Can H₅⁴⁺ as a piece of the face-centred cubic lattice hold together at any size?

Nuclei 1–5, each of charge 1, are fixed at (0,0,0), (0,0,2), (1,0,1), (1,2,1) and (2,1,1), in units of a/√2. An electron in ℝ³, at distances r₁, …, r₅ from them, has H = −½Δ − 1/r₁ − … − 1/r₅ in atomic units. Does its ground energy E(a), plus the nuclear repulsion, ever fall below hydrogen's −0.5? If the charges are multiplied by t, below which t* does some size fall under the scaled atom's −0.5t²?

Bounds are rounded outwards (lower ones down, upper ones up), with coefficients of −1/a² rounded up and sizes after "up to" rounded down. The gap comes from the printed bounds.

The point group Cs makes the sites within {1,2} equivalent. The repulsion is u/a with u = 4/1 + 2/1.41 + 4/1.73, which with exact distances is between 7.72 and 7.73. So H₅⁴⁺ can be bound only where B = a(−0.5 − E) exceeds u.

Large a. For any vector field F, ‖∇ψ + Fψ‖² ≥ 0 shows that E is above the least value of W = potential + ½div F − ½F². Take F radial, of size Z(1 − r²/(0.5a)²), within 0.5a of each nucleus Z, and zero elsewhere. There the other charges Z′, at distances xa, attract by at most Φ/a + Gr/a², with Φ = Σ Z′/x and G = Σ Z′/(x(x − 0.5)). So W ≥ −Z²/2 − Φ/a − Gr/a² + (Z²r²/2 − 2Zr)/(0.5a)². Minimizing over r leaves −Z²/2 − Φ/a − (2 + 0.25G/Z)²/(0.5a²). Outside, W is harmonic, and it jumps up on leaving a sphere, so it is no lower. With exact distances and Φ and G rounded up, E is above the least of these:
site 1: Φ = 1/1 + 1/1.41 + 2/1.73 ≈ 2.87 and G = 1/(1×0.5) + 1/(1.41×0.914) + 2/(1.73×1.23) ≈ 3.72, giving −0.5 − 2.87/a − 17.2/a²;
site 3: Φ = 3/1 + 1/1.41 ≈ 3.71 and G = 3/(1×0.5) + 1/(1.41×0.914) ≈ 6.78, giving −0.5 − 3.71/a − 27.4/a²;
site 4: Φ = 1/1 + 1/1.41 + 2/1.73 ≈ 2.87 and G = 1/(1×0.5) + 1/(1.41×0.914) + 2/(1.73×1.23) ≈ 3.72, giving −0.5 − 2.87/a − 17.2/a²;
site 5: Φ = 2/1 + 2/1.73 ≈ 3.16 and G = 2/(1×0.5) + 2/(1.73×1.23) ≈ 4.94, giving −0.5 − 3.16/a − 21/a².

Small a. E rises with a (Lieb–Simon) from the united atom's −12.5, so B ≤ u up to a = 7.72/12 ≥ 0.64. Birman–Schwinger floors carry that on. They keep 6 shells of Sturmians a site, and overstate the attraction by giving all later shells the next one's strength, 1/7:
E(0.64) ≥ −5.33 covers a ≤ 7.72/4.83, so up to 1.5.
E(1.5) ≥ −3.02 covers a ≤ 7.72/2.52, so up to 3.
E(3) ≥ −1.82 covers a ≤ 7.72/1.32, so up to 5.8.
E(5.8) ≥ −1.29 covers a ≤ 7.72/0.79, so up to 9.7.
From 9.7 on, the large-a formula gives B ≤ 6.6 ≤ 7.72. So no size of this H₅⁴⁺ is bound. With 1, 2, 3 and 4 shells the steps only get to 1.8, 3.4, 5.1 and 6.8. It takes 4 steps with 6 shells (0.3 s) and 4 steps with 8 shells (1.2 s).

Charges times t, at size a/t, have t² times the energy and t³ times the repulsion, so t* = sup B/u. (Below it the cluster beats one atom and bare nuclei, though it may still break up in other ways.) The floors below use 10 shells, or where starred Neumann bracketing with a sphere around each nucleus. Between rows E rises, and a²E lies above its chord, being a minimum of functions linear in a. That gives a ceiling on B throughout the stretch from the row before. The last column, from Gaussians, is uncertified.
a | E ≥ | B ≤ | B ≤, throughout | B ≈
0.5 | −6.137 | 2.82 | 3.07 | 2.82
1 | −3.997 | 3.50 | 3.50 | 3.49
1.5 | −3.005 | 3.76 | 3.76 | 3.75
2 | −2.431 | 3.87 | 3.87 | 3.86
2.5 | −2.058 | 3.90 | 3.90 | 3.88
3 | −1.797 | 3.90 | 3.91 | 3.87
4 | −1.465 | 3.86 | 3.92 | 3.82
5 | −1.271 | 3.86 | 3.89 | 3.76
6 | −1.152 | 3.92 | 3.92 | 3.74
8 | −1.023 | 4.19 | 4.19 | 3.72
10 | −0.9656 | 4.66 | 4.66 | 3.71
12 | −0.9409 | 5.30 | 5.30 | 3.71
15 | −0.8609* | 5.42 | 5.45 | 3.71
20 | −0.7500* | 5.00 | 5.44 | 3.71
Beyond 20, the large-a formula gives B ≤ 5.08. At a = 2.5 a Sturmian trial function has E ≤ −2.046, so B reaches 3.86. The ceiling 5.45 comes from 12 ≤ a ≤ 15, where B is really about 3.71, so most of the slack there is in the floors. So 3.86/7.73 ≤ t* ≤ 5.45/7.72, or t* is in [0.499, 0.706], a gap of 41% of the lower end.